Anticommutators of three-fermion operators for the Hubbard model on an infinite decorated chain of three sites per cell

The number of electrons is free. h is the hopping below for each spin, plus U(n↑ − ½)(n↓ − ½) on each site of one cell. H is the sum of h over all shifts of the site numbers by multiples of 3. Enclose the ground-state energy per cell, e₀, for
  (a) the hopping (−c₁†c₂ − c₁†c₃ − c₁†c₄ − c₃†c₄ − 3c₃†c₅ − c₃†c₆ + h.c.), with U = 8
  (b) the hopping (−3c₁†c₂ − 3c₁†c₃ − c₁†c₄ − c₃†c₄ − 3c₃†c₅ − 3c₃†c₆ + h.c.), with U = 8
  (c) the hopping (−4c₁†c₂ − 3c₁†c₃ − 3c₁†c₄ − 4c₃†c₄ − c₃†c₅ − 3c₃†c₆ + h.c.), with U = 8
  (d) the hopping (−2c₁†c₂ − 2c₁†c₃ − 3c₁†c₄ − 4c₃†c₄ − 4c₃†c₅ − 2c₃†c₆ + h.c.), with U = 8, 8, 32 site by site

Bounds are rounded outwards (lower ones down, upper ones up). Percentages come from the rounded numbers as printed.

(a) For the annihilator χ of one site and spin, let ζ = 2n − 1 for the opposite spin there. Let η be (U/8)ζχ plus each neighbour's annihilator times a share of that bond's hopping. Then η†η + ηη† is the number r², the sum of the squared coefficients. With A = rχ + η and B = rχ − η, A†A + BB† = 2r(r + K), where K is the site's shares of the bonds plus half its interaction. So K ≥ −r. Take, for one translate of each site,
  at c₄, η = ζc₄ − (1/2)c₁ − (1/2)c₃ − (1/2)c₅ − (1/2)c₆ − (1/2)c₇, r² = 1 + 1/4 + 1/4 + 1/4 + 1/4 + 1/4 = 9/4
  at c₅, η = ζc₅ − (3/2)c₃ − (1/2)c₄, r² = 1 + 9/4 + 1/4 = 7/2
  at c₆, η = ζc₆ − (1/2)c₃ − (1/2)c₄ − (1/2)c₇ − (3/2)c₈ − (1/2)c₉, r² = 1 + 1/4 + 1/4 + 1/4 + 9/4 + 1/4 = 17/4
Each bond's two shares add up to its hopping, so H is the sum of the K over sites and spins, and e₀ ≥ −2(3/2 + √14/2 + √17/2) = −3 − √14 − √17 ≥ −10.8648.

For an upper bound, use a product of dimers, between which hopping has mean 0. A dimer with hopping t and repulsions U and U′ has the ground-state energy −√(4t² + (U + U′)²/16), and a lone electron has −U/4. Take the dimers 3–5, 4–7 and 6–8, repeated every six sites. Averaging over two cells, e₀ ≤ (−√(36 + 16) − √(4 + 16) − √(36 + 16))/2 = −√5 − 2√13 ≤ −9.4471.

Hence −10.8648 ≤ e₀ ≤ −9.4471, a gap of 41% of the trial energy's depth below the level of separate atoms (at −6).

(b) Take, for one translate of each site,
  at c₄, η = ζc₄ − (1/2)c₁ − (1/2)c₃ − (3/2)c₅ − c₆ − (1/2)c₇, r² = 1 + 1/4 + 1/4 + 9/4 + 1 + 1/4 = 5
  at c₅, η = ζc₅ − c₃ − (3/2)c₄, r² = 1 + 1 + 9/4 = 17/4
  at c₆, η = ζc₆ − (3/2)c₃ − 2c₄ − (1/2)c₇ − 2c₈ − (3/2)c₉, r² = 1 + 9/4 + 4 + 1/4 + 4 + 9/4 = 55/4
So e₀ ≥ −2(√5 + √17/2 + √55/2) = −2√5 − √17 − √55 ≥ −16.0115.

Take the dimers 1–2, 3–5 and 4–6, repeated every six sites. Averaging over two cells, e₀ ≤ (−√(36 + 16) − √(36 + 16) − √(36 + 16))/2 = −3√13 ≤ −10.8166.

Hence −16.0115 ≤ e₀ ≤ −10.8166, a gap of 108% of the trial energy's depth below the level of separate atoms (at −6).

(c) Take, for one translate of each site,
  at c₄, η = ζc₄ − (3/2)c₁ − (5/2)c₃ − 3c₅ − 2c₆ − (3/2)c₇, r² = 1 + 9/4 + 25/4 + 9 + 4 + 9/4 = 99/4
  at c₅, η = ζc₅ − (1/2)c₃ − c₄, r² = 1 + 1/4 + 1 = 9/4
  at c₆, η = ζc₆ − (3/2)c₃ − c₄ − (3/2)c₇ − (1/2)c₈ − (3/2)c₉, r² = 1 + 9/4 + 1 + 9/4 + 1/4 + 9/4 = 9
So e₀ ≥ −2(3√11/2 + 3/2 + 3) = −9 − 3√11 ≥ −18.9499.

Take the dimers 1–2, 4–5 and 6–9, repeated every six sites. Averaging over two cells, e₀ ≤ (−√(64 + 16) − √(64 + 16) − √(36 + 16))/2 = −4√5 − √13 ≤ −12.5498.

Hence −18.9499 ≤ e₀ ≤ −12.5498, a gap of 98% of the trial energy's depth below the level of separate atoms (at −6).

(d) Take, for one translate of each site,
  at c₄, η = ζc₄ − (3/2)c₁ − (3/2)c₃ − (3/2)c₅ − (1/2)c₆ − (3/2)c₇, r² = 1 + 9/4 + 9/4 + 9/4 + 1/4 + 9/4 = 41/4
  at c₅, η = ζc₅ − (1/2)c₃ − (1/2)c₄, r² = 1 + 1/4 + 1/4 = 3/2
  at c₆, η = 4ζc₆ − c₃ − (3/2)c₄ − (5/2)c₇ − (7/2)c₈ − c₉, r² = 16 + 1 + 9/4 + 25/4 + 49/4 + 1 = 155/4
So e₀ ≥ −2(√41/2 + √6/2 + √155/2) = −√6 − √41 − √155 ≥ −21.3026.

Take the dimers 3–5, 4–7 and 6–8, repeated every six sites. Averaging over two cells, e₀ ≤ (−√(64 + 100) − √(36 + 16) − √(64 + 100))/2 = −√13 − 2√41 ≤ −16.4117.

Hence −21.3026 ≤ e₀ ≤ −16.4117, a gap of 111% of the trial energy's depth below the level of separate atoms (at −12).